Density-matrix bounds for CH₃Br and HOOH at infinite separation

A is bromomethane (CH₃Br). The model geometry is C3v, with these bond lengths in Å: C–Br 1.93; each C–H 1.09. Angle: H1–C–H2 110°. H_A is its Coulomb Hamiltonian in the natural orbitals of a ¹A′ CASSCF(6,6)/cc-pVDZ solution (Cs labels), with 19 inner orbitals (14 a′, 5 a″) kept full. It is counted from the determinant with occupations |222000⟩, at −2611.9998 hartree.
1 (a′): σ(C–H); H 1s 45%, C 2s 42%
2 (a′): σ(C–H1); C 2p 56%, H1 1s 28%
3 (a″): σ(C–H2, C–H3); C 2p 56%, H2/H3 1s 42%
4 (a′): σ*(C–H1); C 2p 37%, H1 1s 36%
5 (a″): σ*(C–H2, C–H3); H2/H3 1s 54%, C 2p 37%
6 (a′): σ*(C–H); H 1s 51%, C 2s 39%

B is hydrogen peroxide (HOOH). The model geometry is C2, with these bond lengths in Å: O1–O2 1.42; O1–H1, O2–H2 0.97. Angle: H1–O1–O2 101°. Dihedral: H1–O1–O2–H2 −117°. H_B is its Coulomb Hamiltonian in the natural orbitals of a ¹A CASSCF(4,4)/def2-SVP solution (C2 labels), with 7 inner orbitals (4 a, 3 b) kept full. It is counted from the determinant with occupations |2200⟩, at −150.6502 hartree.
7 (b): σ(O–H); O 2p 64%, H 1s 28%
8 (a): σ(O–H); O 2p 66%, H 1s 30%
9 (a): σ*(O–H); H 1s 56%, O 2p 23%, non-valence 11%
10 (b): σ*(O–H); H 1s 64%, O 2p 21%

E is the lowest energy, in millihartree (mEh), of H = H_A + H_B with 10 electrons, in any spin and shared in any way between these fixed orbitals. This finite model is defined by its integrals in double precision, and its lower bounds say nothing about the continuum. Does a lower bound for the whole equal the sum of those for the parts?

Energy bounds are rounded outwards (lower ones down, upper ones up). The gaps and percentages that follow come from the printed numbers.

⟨H⟩ is linear in the one- and two-electron density matrices (the moments), so its minimum under conditions that every state obeys is a lower bound, here certified in interval arithmetic. The minimizing moments are called the optimum. With annihilators a, occupations n = a†a and their total N, ⟨Y†Y⟩ ≥ 0 for any linear combination Y of monomials aa (D), a†a† (Q) or a†a (G). For aaa (T1) or a†aa (T2), the three-electron terms cancel in ⟨Y†Y + YY†⟩ ≥ 0. T2′ is ⟨Y†Y + CC†⟩ ≥ 0, where C is of type a†aa and Y adds single annihilators to it.

With 6 electrons, A's lowest singlet has the leading weights |222000⟩ 0.971, |112101⟩ 0.0049, |121011⟩ 0.0049, |202200⟩ 0.0043. With 4 electrons, B's lowest singlet has the leading weights |2200⟩ 0.979, |1111⟩ 0.010, |2020⟩ 0.0030, |2002⟩ 0.0027. H conserves N_A, the number of electrons on A, so each part can be bounded alone at each charge, by DQG from below and full CI from above.
N_A | charges | spins of the trial states | E_A in | E_B in | sum in
4 | CH₃Br²⁺ + HOOH²⁻ | 1, 1 | [1484.2, 1492.7] | [1749.4, 1749.5] | [3233.6, 3242.2]
5 | CH₃Br⁺ + HOOH⁻ | 1/2, 1/2 | [507.1, 524.6] | [718.8, 722.6] | [1225.9, 1247.2]
6 | CH₃Br + HOOH | 0, 0 | [−60.949, −57.029] | [−44.419, −44.415] | [−105.368, −101.444]
7 | CH₃Br⁻ + HOOH⁺ | 1/2, 1/2 | [595.2, 614.8] | [733.1, 735.5] | [1328.3, 1350.3]
8 | CH₃Br²⁻ + HOOH²⁺ | 1, 0 | [1640.3, 1654.6] | [1864.3, 1864.4] | [3504.6, 3519.0]
By the same method, the other splits lie above 6543. So −105.368 ≤ E ≤ −101.444, and this model's lowest split is CH₃Br + HOOH. T1 and T2′ on each part raise the lower bound to −101.522. The trial energy of CH₃Br⁺ + HOOH⁻ is 1348.644 mEh higher. This transfer energy is not the real species', since the orbitals were optimized for CH₃Br + HOOH, and favour those charges. The correlation energy, −E, is thus 101.444 mEh.

Now bound all 10 orbitals together, with spin-averaged moments and only ⟨X(N − 10)⟩ = 0 for X = 1 or a†a. The integer cuts are ⟨(N_A − j)(N_A − j − 1)⟩ ≥ 0 for whole j, which hold since no integer lies between j and j + 1. Gaps are to the numerically exact trial energy, −101.444. The last four columns are rounded, uncertified moments of each optimum.
conditions | E ≥ | gap over correlation energy | seconds | ⟨N_A⟩ | its variance | ⟨H_A⟩ | ⟨H_B⟩
DQ | −2722 | 2583% | 0.1 | 6.000 | −12.000 | −2054.0 | −667.3
DQ, and variance ≥ 0 | −285.6 | 182% | 0.1 | 6.000 | 0.000 | −218.5 | −67.1
DQG | −105.40 | 3.9% | 0.3 | 6.000 | 0.000 | −61.0 | −44.4
DQG+T1 | −102.138 | 0.68% | 0.6 | 6.000 | 0.000 | −57.7 | −44.4
DQG, plus T1 and T2′ on each part | −101.544 | 0.099% | 1 | 6.000 | 0.000 | −57.1 | −44.4
DQG+T1+T2′ | −101.521 | 0.076% | 4.9 | 6.000 | 0.000 | −57.1 | −44.4
DQG and integer cuts | −105.40 | 3.9% | 0.3 | 6.000 | 0.000 | −61.0 | −44.4
DQG+T1+T2′ and integer cuts | −101.521 | 0.076% | 4.9 | 6.000 | 0.000 | −57.1 | −44.4

DQ allows a negative variance, which G forbids with Y = N_A − 6.000. Variance ≥ 0 alone brings 93% of G's gain. DQG on the whole is 0.032 mEh (0.032% of the correlation energy) below DQG on the parts. Its occupations are 1.98, 1.98, 1.98, 0.02, 0.02, 0.02, 1.98, 1.98, 0.02, 0.02, against 1.98, 1.98, 1.98, 0.02, 0.02, 0.02, 1.98, 1.98, 0.02, 0.02 in Ψ, the product of the two trial states, each averaged over its spin.

The DQG optimum violates T1 within one part, for example on orbitals 2 [A: σ(C–H1)], 4 [A: σ*(C–H1)] and 6 [A: σ*(C–H)]. Take Y₁ = a₆↓a₆↑a₂↑ and Y₂ = a₄↓a₄↑a₂↑ (braces are anticommutators).
rounded mean of | Ψ | DQG
{Y₁†, Y₁} = n₂↑n₆↑n₆↓ + (1−n₂↑)(1−n₆↑)(1−n₆↓) = 1 − n₂↑ − n₆↑ − n₆↓ + n₂↑n₆↑ + n₂↑n₆↓ + n₆↑n₆↓ | 0.0089 | 0.0075
{Y₂†, Y₂} = n₂↑n₄↑n₄↓ + (1−n₂↑)(1−n₄↑)(1−n₄↓) | 0.0020 | 0.0008
{Y₁†, Y₂} = [n₂↑ + (1−n₂↑)]a†₆↑a†₆↓a₄↓a₄↑ = a†₆↑a†₆↓a₄↓a₄↑ | 0.0031 | 0.0036
In the last column the cross term's size exceeds the Cauchy–Schwarz limit √(0.0075×0.0008) = 0.0024. For Y = Y₁ − 2Y₂, ⟨Y†Y + YY†⟩ = 0.0075 + 4×0.0008 − 4×0.0036 = −0.0037, against 0.0045 in Ψ. Adding this 2×2 block gains next to nothing.